Magnetization steps of spins 3/2 on a closed ladder of 6 rungs with crossed diagonals

All 12 sites have spin s = 3/2. H = Σ J Sᵢ·Sⱼ over 30 bonds:
J = 2 on 1–7, 2–8, 3–9, 4–10, 5–11, 6–12
J = 1 on the path 1–2–…–12, 1–6, 1–8, 1–12, 2–7, 2–9, 3–8, 3–10, 4–9, 4–11, 5–10, 5–12, 6–11, 7–12
Bound the lowest energy E(S) of each total spin. With M the total Sᶻ, which M are provably the ground state's in H − hM?

Bounds on E(S) are rounded outwards (lower ones down, upper ones up). Gaps, steps and percentages come from the printed numbers.

The polarized state has E(18) = 24×2.25 + 6×4.5 = 81. A magnon Σ uᵢS⁻ᵢ lowers this by ε if εuᵢ = Σⱼ J sⱼ(uᵢ − uⱼ). Here Σⱼ J sⱼ is 9 on every site, which leads to ε(ε − 3)²(ε − 9)²(ε − 12)⁷ = 0. The largest ε is 12 (7-fold). With each spin split into 2s spins 1/2, magnons are bosons whose hard cores and SᶻSᶻ repulsion (J > 0) only raise the energy, so E(18 − k) ≥ 81 − 12k, and ε is the saturation field. A mode with this ε has u = 1 on {1} and −1 on {7}, and 0 elsewhere. Others live on {3,9} and {5,11}. No bond joins these sets, so the bound is attained for k ≤ 3, and M jumps by at least 3 at h = 12.

For S = 9, split H − 6M into solvable pieces and their symmetry images, whose minima add up to a lower bound. S(A) sums the spins on the sites A. M′ is a piece's own M:
  0.5 S(1,2,7,8)² − 3M′ is least at spin 2: 0.5×6 − 3×2 = −3 [6 images]
Bonds in several pieces get their full J: 2×1 = 2 on 1–7 (and bonds equivalent by symmetry). The pieces' fields total 2×3 = 6 on every site. Subtract the squares' s(s+1) terms, 45. The sum is −6×3 − 45 = −63, so at M = S, E(S) ≥ −63 + 6S.

A moment bound minimizes ⟨H⟩ requiring only ⟨O†O⟩ ≥ 0 for spin polynomials O of a given degree (at degree 3, scalars and vectors on connected sites), and that S² acts as S(S+1) in the moments used. From degree 2 it also uses two facts about a sector's lowest state: ⟨[H, Sᵢ·Sⱼ×Sₖ]⟩ = 0, and ⟨[O, [H, O]]⟩ ≥ 0 for O = Σ c Sᵢ·Sⱼ. At S = 9 the sizes are 4 (<0.1 s), 46 (<0.1 s) and 207 (0.3 s) moments. Certified bounds on E(S), with the pieces retuned for each S:
S | multiplets | magnons ≥ | pieces ≥ | degree 1 ≥ | degree 2 ≥ | degree 3 ≥ | trial ≤
17 | 11 | 69.00 | 69.00 | 56.99 | 68.33 | 68.73 | 69.00
16 | 66 | 57.00 | 57.00 | 45.66 | 56.33 | 56.69 | 57.00
15 | 286 | 45.00 | 45.00 | 34.99 | 44.99 | 44.99 | 45.00
14 | 989 | 33.00 | 35.00 | 24.99 | 34.33 | 34.33 | 35.01
13 | 2871 | 21.00 | 25.00 | 15.66 | 24.33 | 24.33 | 25.01
12 | 7216 | 9.00 | 15.00 | 6.99 | 14.99 | 14.99 | 15.01
11 | 16,016 | −3.00 | 7.00 | −1.01 | 6.33 | 6.33 | 7.01
10 | 31,812 | −15.00 | −1.00 | −8.34 | −1.67 | −1.67 | −0.99
9 | 57,068 | −27.00 | −9.00 | −15.01 | −9.01 | −9.01 | −8.99
8 | 93,016 | −39.00 | −15.00 | −21.01 | −15.67 | −15.67 | −14.99
7 | 138,216 | −51.00 | −21.00 | −26.34 | −21.67 | −21.67 | −20.99
6 | 187,396 | −63.00 | −27.00 | −31.01 | −27.01 | −27.01 | −26.99
5 | 231,308 | −75.00 | −31.00 | −35.01 | −31.67 | −31.67 | −30.99
4 | 258,192 | −87.00 | −35.00 | −38.34 | −35.67 | −35.67 | −34.99
3 | 256,816 | −99.00 | −39.00 | −41.01 | −39.01 | −39.01 | −38.99
2 | 220,286 | −111.00 | −41.00 | −43.01 | −41.67 | −41.67 | −40.99
1 | 149,226 | −123.00 | −43.00 | −44.34 | −43.67 | −43.63 | −42.99
0 | 52,844 | −135.00 | −45.00 | −45.01 | −45.01 | −45.01 | −44.99

Relative to the spectrum's width, about 81 + 44.99 = 125.99, the worst gaps to the trial energies are 71% for magnons (at S = 0), mere rounding for pieces, 9.5% for degree 1 (at S = 17), 0.54% for degree 2 (at S = 1) and 0.54% for degree 3 (at S = 2).

M = S is lowest wherever its trial energy − hS is below the lower bound − hS′ of every other spin S′. That proves these steps below saturation:
  M = 0 between h = 0 and −43 + 44.99 = 1.99
  M = 3 between h = −38.99 + 41 = 2.01 and −35 + 38.99 = 3.99
  M = 6 between h = −26.99 + 31 = 4.01 and −21 + 26.99 = 5.99
  M = 9 between h = −8.99 + 15 = 6.01 and −1 + 8.99 = 7.99
  M = 12 between h = 15.01 − 7 = 8.01 and 25 − 15.01 = 9.99
  M = 15 between h = 45 − 35 = 10 and 57 − 45 = 12
The widest of these, at 5/6 of the full M, spans 17% of the saturation field. The table leaves M = 1, 2, 4, 5, 7, 8, 10, 11, 13 and 14 undecided.